Using the spin of an open shell in a 2-RDM bound: 7 electrons in 5 orbitals of the radical [NH]N=O

The radical HN₂O (SMILES [NH]N=O, with its heavy atoms numbered from the left). It lies in the xy plane. Bond lengths in Å: N1–N2 1.22; N2–O 1.20. We keep 7 electrons in 5 atom-centred combinations of ROHF/6-31G* orbitals of the doublet, and freeze the other 16. They are 1 = sp(N2), 2 = p(O), 3 = pz(O), 4 = pz(N1), 5 = pz(N2).

H = Σ h_pq E_pq + ½ Σ (pq|rs)(E_pq E_rs − δ_qr E_ps), where E_pq = a_p†a_q + b_p†b_q, and a and b annihilate up and down electrons. Our bounds are for this finite model, defined by these rounded integrals, with h_pq = h_qp, (pq|rs) = (qp|rs) = (rs|pq) and all others zero. All energies are in millihartree.
h11 = −3198, h22 = −3409, h33 = −3422, h44 = −2383, h55 = −3271, h12 = 203, h34 = 7, h35 = −151, h45 = −122
(11|11) = 701, (11|22) = 373, (11|33) = 369, (11|44) = 372, (11|55) = 642, (22|22) = 746, (22|33) = 699, (22|44) = 250, (22|55) = 381, (33|33) = 809, (33|44) = 231, (33|55) = 391, (44|44) = 711, (44|55) = 385, (55|55) = 768
(12|12) = 9, (13|13) = 4, (14|14) = 4, (15|15) = 47, (23|23) = 38, (24|24) = 2, (25|25) = 1, (34|34) = 1, (35|35) = 5, (45|45) = 7
(11|12) = −5, (11|35) = −7, (11|45) = −15, (22|12) = −22, (22|34) = 6, (22|35) = −2, (22|45) = −8, (33|12) = −20, (33|34) = 7, (33|35) = −2, (33|45) = −9, (44|12) = 20, (44|34) = 10, (44|35) = −8, (44|45) = −6, (55|12) = −11, (55|34) = −2, (55|35) = −7, (55|45) = −13
(12|34) = 1, (12|35) = −3, (13|15) = −2, (13|23) = −2, (13|25) = −1, (14|15) = −4, (14|24) = 2, (15|23) = −3, (15|25) = −1, (23|24) = 1, (34|35) = −1, (34|45) = −1, (35|45) = −1

How cheaply can we narrow the window on the energy E of the lowest doublet, and how much comes from its spin alone? The variational 2-RDM (two-electron reduced density matrix) lower bound, or bootstrap, is a semidefinite program. Its unknowns are the one- and two-body moments (expectation values), and it minimizes ⟨H⟩ under conditions that the true state meets. The moments that it finds, the minimizer, need not be those of any state. They can be taken real, and averaged over spin rotations and the changes of orbitals' signs that leave H unchanged. For an open shell, averaging over rotations makes the program smaller but the bound weaker. We start with the sum rules ⟨N⟩ = 7, ⟨E_pq N⟩ = 7⟨E_pq⟩ and ⟨S²⟩ = ¾, and with ⟨O†O⟩ ≥ 0 for every O that removes two electrons (the P condition), adds two (Q) or moves one (G). Our plan from the start is to take the state with Sz = S in place of the average over rotations. In the first step we compare that with some cheap conditions, and then we set a target for the gap. At each later step we try further conditions, going on to larger ones, up to a limit, if none gains much. We shortlist them by their results, and from that list keep the cheapest that meets the target, or else the cheapest that gains at least three quarters as much as the best.

For orbital 1, say, α1 = a1†a1, β1 = b1†b1, α1′ = 1 − α1, n1 = E11, q1 = n1 − 1, S1 is its spin, and s1 projects on single occupation. A configuration lists the number of electrons in each orbital. The upper bound comes from a trial state, here the lowest doublet eigenvector, at −13456.778. Its main configurations, with their weights rounded down, are 21211 24.2%, 12211 20.3%, 12112 14.0%, 12121 10.5%, 21220 9.2%, 12220 6.6%. Numbers are computed in floating point unless they are called proved. Proved bounds are rounded outwards. Unproved energies and gains can be off by 1 in their last digit, as we round them so that they add up. Working uses the printed numbers, an expectation value given without working uses the unrounded moments, and a 0 may be a small number rounded.

Step 1. P, Q and G give −13459.384, which leaves a gap of 2.606. We show a few of the moments, rounded, in units of 10⁻⁴. We mostly pick ones that differ a lot from the trial state's, or that a test below depends on.
moment | meaning | trial state | minimizer
q1q5 | excess electrons in sp(N2) times excess electrons in pz(N2) | −222 | −266
S1·S3 | spin correlation of sp(N2) and pz(O) | −10 | −81
S1·S5 | spin correlation of sp(N2) and pz(N2) | 166 | 348
S2·S3 | spin correlation of p(O) and pz(O) | 28 | 35
S2·S4 | spin correlation of p(O) and pz(N1) | −75 | −42
E51² | a pair from sp(N2) to pz(N2) | −134 | −317
E41E51 | electrons from sp(N2) to pz(N1) and from sp(N2) to pz(N2) | 153 | 376
Against the trial state, the minimizer changes the terms of H that move no electrons by −4.72. Among the others, it saves most on moving a pair from sp(N2) to pz(N2) (−0.86).

In this step we search separately for inequalities that involve the total spin, and reserve up to two numbered tests for them, even if other kinds of test promise more. To find the other numbered tests, we scan thousands of simple inequalities and equations at the minimizer, and pick a few that it breaks, favouring short ones with a large estimated gain.

(1) While p(O) holds one electron, the other orbitals have spin 0 or 1, to make ½ in all. Then S2·S = ½(S² + S2² − (S − S2)²) is ¾ or −¼. So S2·S ≤ ¾ s2.
⟨S2·S⟩ = ⟨¾ s2 + S1·S2 + S2·S3 + S2·S4 + S2·S5⟩ = ¾(4432) + (−3) + 35 + (−42) + 31 = 3345
⟨¾ s2 − S2·S⟩ = ¾(4432) − 3345 = −21, which is impossible. The trial state gives 3.1.

(2) Let T = S1 + S2, the spin of sp(N2) and p(O), and R = S − T. They must couple to spin ½, so T·S = ½(S² + T² − R²) is 0 if T² = 0, and otherwise has these ranges: T² = ¾, −¼ to ¾; T² = 2, −½ to 1. So T² − T·S ≥ 0.
⟨T·R⟩ = ⟨S1·S3 + S1·S4 + S1·S5 + S2·S3 + S2·S4 + S2·S5⟩ = −81 + (−261) + 348 + 35 + (−42) + 31 = 30
With T·S = T² + T·R, ⟨T² − T·S⟩ = ⟨−T·R⟩ = −30, which is impossible. The trial state gives 17.6. Mixing in 30/47.6 ≈ 63% of the trial state would repair it, so alone it can close at most that much of the gap.

(3) X = α1 + β4 + β5 − β3′ − 1 takes integer values, so X(X − 1) ≥ 0.
⟨½X(X − 1)⟩ = ⟨1 − α1 + 2 β3′ − β4 − β5 − α1β3′ + α1β4 + α1β5 − β3′β4 − β3′β5 + β4β5⟩ = 10000 − 7242 + 2(1771) − 6311 − 5435 − 1080 + 4630 + 3656 − 1762 − 1766 + 1759 = −9, which is impossible. The trial state gives 10.7. So alone it can close at most 9/19.7 ≈ 46% of the gap.

Erdahl's T1 condition is ⟨O†O + OO†⟩ ≥ 0 for any sum O of products of three annihilators. The three-body terms cancel. T2 is like T1, but for products of a creator followed by two annihilators. T2′ extends T2 by letting each of its two squares add its own single annihilators, on any of the same orbitals, to O. Braces limit O to some orbitals. Three sets in braces give the orbitals for each of O's three factors. We can ask that a few orbitals have a positive reduced density matrix, with only the electron numbers and spins that the other orbitals can complete. Its higher moments are new unknowns, shared with any other condition on those orbitals.
A condition's cost is its number of Lagrange multipliers: one for an equation or inequality, and r(r + 1)/2 for each spin block with r rows, which makes 1000 for P, Q and G. Its least eigenvalue is that of its matrix at the current minimizer, in the moments' units, with a row for each distinct product of operators. Its gain is the rise in the bound when we add it and solve again. A density matrix has a row for each allowed state. Higher moments are chosen to make the least eigenvalue as large as possible, even where kept conditions share them.
Instead of averaging over rotations, we can take the member |ψ⟩ of the multiplet with Sz = S. Its up and down moments are then separate unknowns, the sum rules say that N↑ − 4, N↓ − 3 and S₊ = Σ a_p†b_p annihilate it, and each block has one change in Sz instead of one spin.
To search for good orbitals for a type of condition, we estimate the gains of many choices, solve with up to three of the most promising, and list the best. Other candidates may just take the orbitals of a numbered test. In all we solve with 17 conditions, and list 11.
condition | cost | least eigenvalue | gain
(2) alone | 1 | – | 0.172
(1) alone | 1 | – | 0.013
(3) alone | 1 | – | 0.023
(1) for every choice of orbitals | 5 | – | 0.119
(2) for every choice of orbitals | 10 | – | 0.172
(3) for every choice of orbitals | 20 | – | 0.092
T2′ on {1,2} | 81 | 5.3 | 0.000
T2 on {3,4,5}†{3}{4,5} | 99 | −20 | 0.213
density matrices of {1,2,3}, {1,4,5} and {3,4,5} | 210 | −3.4 | 1.025
T1 on {1,3,4,5} | 220 | −40 | 0.277
P, Q and G for Sz = S | 2795 | – | 2.170
Taking Sz = S gains most in this table, but we put a low cap on the others' cost. Adding all of T1 instead would gain 0.578 at a cost of 875. As planned, we take Sz = S from now on, and the gap falls to 0.436. We set a target of 0.1.

Step 2.
moment | meaning | trial state | minimizer
α1 − β1 | spin density of sp(N2) | 5492 | 5474
α4 − β4 | spin density of pz(N1) | −307 | −280
S2·S4 | spin correlation of p(O) and pz(N1) | −75 | −62
S2·S5 | spin correlation of p(O) and pz(N2) | 44 | 34
E51² | a pair from sp(N2) to pz(N2) | −134 | −174

The negative eigenvalues of the whole T1 matrix, over spin orbitals, add up to −38 in those units, with most weight on products of the orbitals 155 (14%), 124 (13%), 144 (12%) and 245 (9%). Those of T2 add up to −599, led by 4†35 (4%), 5†24 (4%), 5†23 (4%) and 3†15 (3%).

(4) In a doublet, the spins of sp(N2) and p(O) are correlated equally along every axis, since 3 S1z S2z − S1·S2 has spin 2, which can't couple ½ to ½.
⟨3 S1z S2z − S1·S2⟩ = ⟨½ α1α2 − ½ β1α2 − ½ α1β2 + a1†b2†b1a2 + ½ β1β2⟩ = ½(9979) − ½(4506) − ½(5500) + 1 + ½(17) = −4, which is impossible.

Spin-resolved P, Q and G count only the part of O|ψ⟩ whose spin equals its Sz = M ≥ 0. With O′ = [S₊, O] and O″ = [S₊, O′], its squared norm is ⟨O†O⟩ − ⟨O′†O′⟩/(2M + 2) + ⟨O″†O″⟩/(2(2M + 2)(2M + 3)). The quadrupole sum rules say that all two-body operators of spin 2 have zero expectation in a doublet.
We solve with 13 conditions, and list 9.
condition | cost | least eigenvalue | gain
T2 on {4}†{3}{4,5} | 48 | −10 | 0.069
quadrupole sum rules | 55 | – | 0.181
T1 on {1,2,3} | 92 | 7.6 | 0.000
density matrix of {1,2,5} | 100 | – | 0.116
T2 on {1,2} | 116 | −0.18 | 0.000
T1 on {1}{4,5}{1,2,4,5} | 194 | −0.39 | 0.000
spin-resolved P | 380 | 15 | 0.000
spin-resolved Q | 380 | 0 | 0.000
spin-resolved G | 1600 | −4.6 | 0.068
We keep the quadrupole sum rules, and the gap falls to 0.255.

Step 3.
moment | meaning | trial state | minimizer
s5 | pz(N2) singly occupied | 5938 | 5957
α4 − β4 | spin density of pz(N1) | −307 | −302
α5 − β5 | spin density of pz(N2) | 300 | 296
S3·S5 | spin correlation of pz(O) and pz(N2) | −1101 | −1112
E53 | an electron from pz(O) to pz(N2) | 5282 | 5286

The negative eigenvalues of T1 add up to −6, led by 155 (40%), 144 (18%), 134 (16%) and 244 (9%). Those of T2 add up to −154, led by 5†23 (7%), 3†15 (6%), 4†35 (5%) and 5†24 (4%).

We solve with 12 conditions, and list 8.
condition | cost | least eigenvalue | gain
T1 on {1,2,3} | 92 | 4.7 | 0.000
density matrix of {2,3,5} | 100 | – | 0.113
density matrix of {1,2,5} | 100 | – | 0.005
T2 on {1,2} | 116 | 4.9 | 0.000
T2 on {3,5}†{2}{3,5} | 176 | −2.0 | 0.013
spin-resolved Q | 380 | 0 | 0.000
spin-resolved P | 380 | 12 | 0.000
spin-resolved G | 1600 | −0.67 | 0.023
The last addition has cut the gain of the density matrix of {1,2,5} from 0.116 to 0.005. We keep the density matrix of {2,3,5}, and the gap falls to 0.142.

Step 4. The unit is now 10⁻⁵.
moment | meaning | trial state | minimizer
α3 − β3 | spin density of pz(O) | 310 | 270
α4 − β4 | spin density of pz(N1) | −3073 | −2955
S1·S3 | spin correlation of sp(N2) and pz(O) | −100 | −131
S2·S4 | spin correlation of p(O) and pz(N1) | −754 | −703
E53 | an electron from pz(O) to pz(N2) | 52815 | 52866
Against the trial state, the minimizer changes the terms of H that move no electrons by −0.227. Among the others, it saves most on moving an electron from pz(O) to pz(N2) (−0.172).

The negative eigenvalues of T1 add up to −111, led by 144 (33%), 244 (16%), 134 (12%) and 155 (10%). Those of T2 add up to −1578, led by 5†23 (5%), 5†24 (5%), 3†15 (4%) and 4†35 (4%).

We solve with 14 conditions, and list 10.
condition | cost | least eigenvalue | gain
T1 on {1,2,3} | 92 | 49 | 0.000
density matrix of {1,3,5} | 100 | – | 0.032
T2 on {4}†{3,4}{3,5} | 122 | −12 | 0.001
density matrices of {1,2,3}, {1,3,5} and {3,4,5} | 300 | – | 0.051
spin-resolved P | 380 | 126 | 0.000
spin-resolved Q | 380 | 0 | 0.000
T1 on {1,2,3,4} | 620 | 13 | 0.000
T1 on {1,2}{3,4,5}{3,4,5} | 642 | −83 | 0.061
T2′ on {3,4,5}†{3}{1,2} | 854 | −21 | 0.013
spin-resolved G | 1600 | −4.5 | 0.014
We keep the density matrices of {1,2,3}, {1,3,5} and {3,4,5}, and the gap falls to 0.091.

That meets the target. All three spin-resolved conditions and the quadrupole sum rules, in place of our additions, would leave 0.232. Leaving out each addition in turn would lose 0.048, 0.021 and 0.051. For comparison, P, Q and G for Sz = S would leave 0.280 with all of T1 at a cost of 2660, or 0.000 with all of T2′ at a cost of 36960.

For the conditions that we kept, the Lagrange multipliers write H as a constant plus terms with nonnegative expectation values (a sum-of-squares certificate, too long to print). Rounding them and the trial state, checking in exact arithmetic and rounding the result outwards proves −13456.870 ≤ E ≤ −13456.777.
Evaluating the certificate in the trial state shows where the remaining gap is, rounded so as to add up: 0.003 in Q, 0.084 in G, 0.001 in the density matrix of {2,3,5} and 0.003 in the density matrices of {1,2,3}, {1,3,5} and {3,4,5}. The other conditions have under 0.001 each.